Delsarte–Yudin bounds for 67 particles on the sphere S² with the flat-topped repulsion exp(−r⁸)

N = 67 classical particles lie on the unit sphere in ℝ³, and r is the chord between two. The energy E sums exp(−r⁸) over all 2211 pairs, and E₀ is its minimum. Particles may coincide.

Bounds are rounded outwards (lower ones down, upper ones up). Gaps and the slack on the trial come from the printed bounds, and shares of the slack are rounded so that they add up.

Write exp(−r⁸) as f(t), with t = x·y = 1 − r²/2. The zonal polynomials of S² are P₁ = t, P₂ = (3t² − 1)/2, P₃ = (5t³ − 3t)/2, P₄ = (35t⁴ − 30t² + 3)/8, P₅ = (63t⁵ − 70t³ + 15t)/8, … By the addition theorem, each structure factor S_k = 1 + (2/67) Σ_pairs P_k(t) is a sum of squares. For h = Σ c_k P_k,
E = 2244.5 c₀ − 33.5 h(1) + Σ_pairs (f − h) + 33.5 Σ_(k≥1) c_k S_k,
so E₀ ≥ 2244.5 c₀ − 33.5 h(1) if h ≤ f and c₁, c₂, … ≥ 0. Numerically f = 0.227 + 0.514 P₁ + 0.446 P₂ + 0.128 P₃ − 0.159 P₄ − 0.221 P₅ − 0.0867 P₆ + … The negative P₄ term rules out h = f.

Linear programs find h, and interval arithmetic proves h ≤ f. The dual optimum (uncertified) gives a particle w partners at each contact point t, and its first negative S_k shows the least degree worth trying next. Up to degree 1 nothing beats h = 0 noticeably.
degree | t (w) with w ≥ 0.01 | f(t) | lower bound | next S_k ≤ −0.002 (k ≤ 30) | seconds
2 | −1 (16.5), 0.313 (49.5) | <10⁻¹², 0.028 | 46 | S₃ = −35 | 0.03
3 | −0.682 (25.8), 0.304 (34), 1 (6.2) | <10⁻¹², 0.023, 1 | 234.7 | S₄ = −1.5 | 0.05
4 | −0.69 (25.2), 0.29 (34.3), 1 (6.4) | <10⁻¹², 0.017, 1 | 235.5 | S₇ = −5.3 | 0.06
7 | −0.74 (19.2), −0.418 (7.6), 0.305 (32.7), 1 (6.4) | <10⁻¹², <10⁻¹², 0.024, 1 | 241.4 | S₁₇ = −2.9 | 0.04
17 | −0.755 (16.6), −0.578 (4.3), −0.402 (6), 0.306 (32.7), 1 (6.4) | <10⁻¹², <10⁻¹², <10⁻¹², 0.024, 1 | 241.7 | S₂₇ = −1.2 | 0.07
27 | −0.758 (16.5), −0.532 (5.6), −0.403 (4.8), 0.306 (32.7), 1 (6.4) | <10⁻¹², <10⁻¹², <10⁻¹², 0.024, 1 | 241.7 | – | 0.09

The best of 300 descents puts the particles on 9 sites, to within r = 0.02: 4 sites holding 8 and 5 sites holding 7. Pairs of sites lie at t = −0.767 (×2), −0.763 (×4), −0.689 (×4), −0.682 (×2), −0.514 (×2), −0.472 (×1), −0.071 (×1), −0.050 (×2), 0.283 (×2), 0.297 (×4), 0.338 (×4), 0.342 (×4), 0.350 (×4). Its S_k start 0.021, 0.14, 0.36, 1.5, 24, 8.4. Its verified energy gives 241.7 ≤ E₀ ≤ 256.2. Random positions average 501.0, so the correlation energy (the amount that the upper bound saves) is 244.8. Relative to the correlation energy, the gap is 86% at degree 2, 8.8% at 3, 8.5% at 4, 6.0% at 7, 5.9% at 17 and 5.9% at 27.

A short certificate is exactly
h = 0.1221 + 0.326 P₁ + 0.311 P₂ + 0.2 P₃ + 0.04 P₇,
with h ≤ f proved on 14 subintervals. It has h(1) = 0.9991 against f(1) = 1, so E₀ ≥ 240.5. Its slack on the trial is 15.7. From unrounded values, the S_k supply 34.9% of that, including S₂ (9.1%), S₃ (15.7%) and S₇ (8.6%). The table shares out the rest, assigning the trial's pairs to the nearest local minimum of f − h.
t | P₁, P₂, P₃, P₇ | f | h | pairs | share of slack
−0.742 | −0.742, 0.326, 0.092, 0.002 | <10⁻¹² | −4×10⁻⁵ | 674 | 2.2%
−0.421 | −0.421, −0.234, 0.445, −0.038 | <10⁻¹² | −0.0005 | 196 | 9.7%
0.305 | 0.305, −0.36, −0.387, −0.216 | 0.0239 | 0.0235 | 1124 | 52.0%
1 | 1, 1, 1, 1 | 1.0000 | 0.9991 | 217 | 1.2%

The same h gives E₀ ≥ 0.06105N² − 0.49955N for every N.
N | lower | trial's sites × occupancy | upper
65 | 225.4 | 1×9 + 7×8 | 240.7
66 | 232.9 | 5×8 + 2×7 + 2×6 | 248.9
67 | 240.5 | 4×8 + 5×7 | 256.2
68 | 248.3 | 1×9 + 3×8 + 5×7 | 265.6
69 | 256.1 | 6×8 + 3×7 | 273.2

Must particles come close? If all pairs have r ≥ r₀, h ≤ f is only needed there, and degree 30 gives E ≥ 241.9 for r₀ = 0.02, E ≥ 242.9 for r₀ = 0.05 and E ≥ 257.5 for r₀ = 0.1. The last exceeds the upper bound, so every ground state has a pair with r < 0.1.